Free energy of the spin-½ Heisenberg model on the prismatic pentagonal lattice with two types of bond at T = 2

The infinite prismatic pentagonal lattice has sites A, B and C in each cell (x,y). With a bare letter meaning cell 0, the bonds of type 1 are the translates of A–B, A–B(−1,0) and C–C(1,0); those of type 2 are the translates of A–C(0,−1) and B–C. Each site has Pauli matrices σ = (X, Y, Z), and H is the sum of σᵢ·σⱼ over bonds of type 1 and −(1/2) σᵢ·σⱼ over bonds of type 2. Bound f = −T ln tr e^(−H/T) per site.

Bounds are rounded outwards (lower ones down, upper ones up). Gaps and their scale Δ come from the printed numbers, and Δ is rounded up.

Cover the lattice with copies of a tile of N sites. The product of their Gibbs states gives Nf ≤ −T ln tr e^(−H_tile/T) + ⟨cut bonds⟩ (Gibbs–Bogoliubov). For a lower bound, put bonds related by H's symmetries in one class, and divide each coupling in the tile by the share of its class that the tiles keep. H is then the mean of that tiling's symmetric images, and as f is concave in H, Nf is at least the scaled tile's free energy.

The tile 1 = A, 2 = B, 3 = C has these levels.
total spin 1/2: (−1 − 2√7)/2, (−1 + 2√7)/2
total spin 3/2: 1/2
The trace is 2e^(1.573) + 4e^(−1/4) + 2e^(−1.07) ≈ 13.44, and the cut bonds average zero, so f ≤ −1.7321. It lacks a class of bond, and so gives no lower bound.

These are the bounds from the tiles found to keep the most squared coupling, with times that leave out that search.
N | bonds kept | f ≥ | f ≤ | time
3 | 2 of 5 | – | −1.7321 | <0.01 s
6 | 6 of 10 | −2.6779 | −1.9728 | 0.02 s
9 | 10 of 15 | −2.4512 | −2.0394 | 0.06 s
12 | 14 of 20 | −2.3884 | −2.0750 | 2 s

Now order the sites by y, then x, then letter. Give each a shield, a few earlier sites, and let h be its bonds to earlier sites. By strong subadditivity, f is at least the mean over sites of ⟨h⟩ − T[S(site and shield) − S(shield)]. Each term alone is at least −T ln λmax(R), where R is e^(−h/T) traced over the site.
A has the earlier neighbours B(−1,0), C(0,−1), and R has eigenvalues 3.041 (×3), 4.316. Its shield then grows by C(−1,0), C(1,−1), C(2,−1), C(3,−1).
B has the earlier neighbour A, and R = 3.151. Its shield then grows by C(−1,0), C(1,−1), C(2,−1), C(3,−1), C(4,−1).
C has the earlier neighbours B, C(−1,0), and R has eigenvalues 3.041 (×3), 4.316. Its shield then grows by C(2,−1), C(1,−1), C(3,−1), C(4,−1).
So −(2/3) ln(4.316 × 3.151 × 4.316) gives f ≥ −2.72. The Markov entropy decomposition instead minimizes that mean over density matrices that agree wherever their images under H's symmetries overlap, with shields grown to k sites. Its gap to the best tiling's f ≤ −2.0750 is given relative to Δ = 0.963, the most that the best lower bound lets f lie below −T ln 2.
k | unknown averages | f ≥ | gap/Δ | time
1 | 5 | −2.4461 | 39% | 0.07 s
2 | 5 | −2.3729 | 31% | 0.06 s
3 | 21 | −2.3594 | 30% | 0.1 s
4 | 58 | −2.3514 | 29% | 0.2 s
5 | 239 | −2.3497 | 29% | 1 s
6 | 883 | −2.3492 | 28% | 12 s

These are some uncertified averages in the density matrices that attain those bounds.
average | k = 1 | k = 2 | k = 6
⟨XX⟩ on A, B | −0.603 | −0.597 | −0.591
⟨XX⟩ on C, C(1,0) | −0.593 | −0.583 | −0.570
⟨XX⟩ on A, C(0,−1) | 0.245 | 0.144 | 0.105
⟨ZZ⟩ on B(−1,0), C(0,−1) | −0.374 | −0.087 | −0.034
⟨ZZ⟩ on B, C(−1,0) | −0.378 | −0.037 | −0.035

For comparison, the high-temperature series −T ln 2 − (7/4)T⁻¹ − (11/12)T⁻² + (187/96)T⁻³ is no bound. It is set beside the bounds on f here.
T | k = 5 ≥ | tiles ≤ | series
8 | −5.777 | −5.726 | −5.774
4 | −3.253 | −3.140 | −3.237
2 | −2.350 | −2.075 | −2.247
1 | −2.317 | −1.753 | −1.412
1/2 | −2.470 | −1.688 | 8.070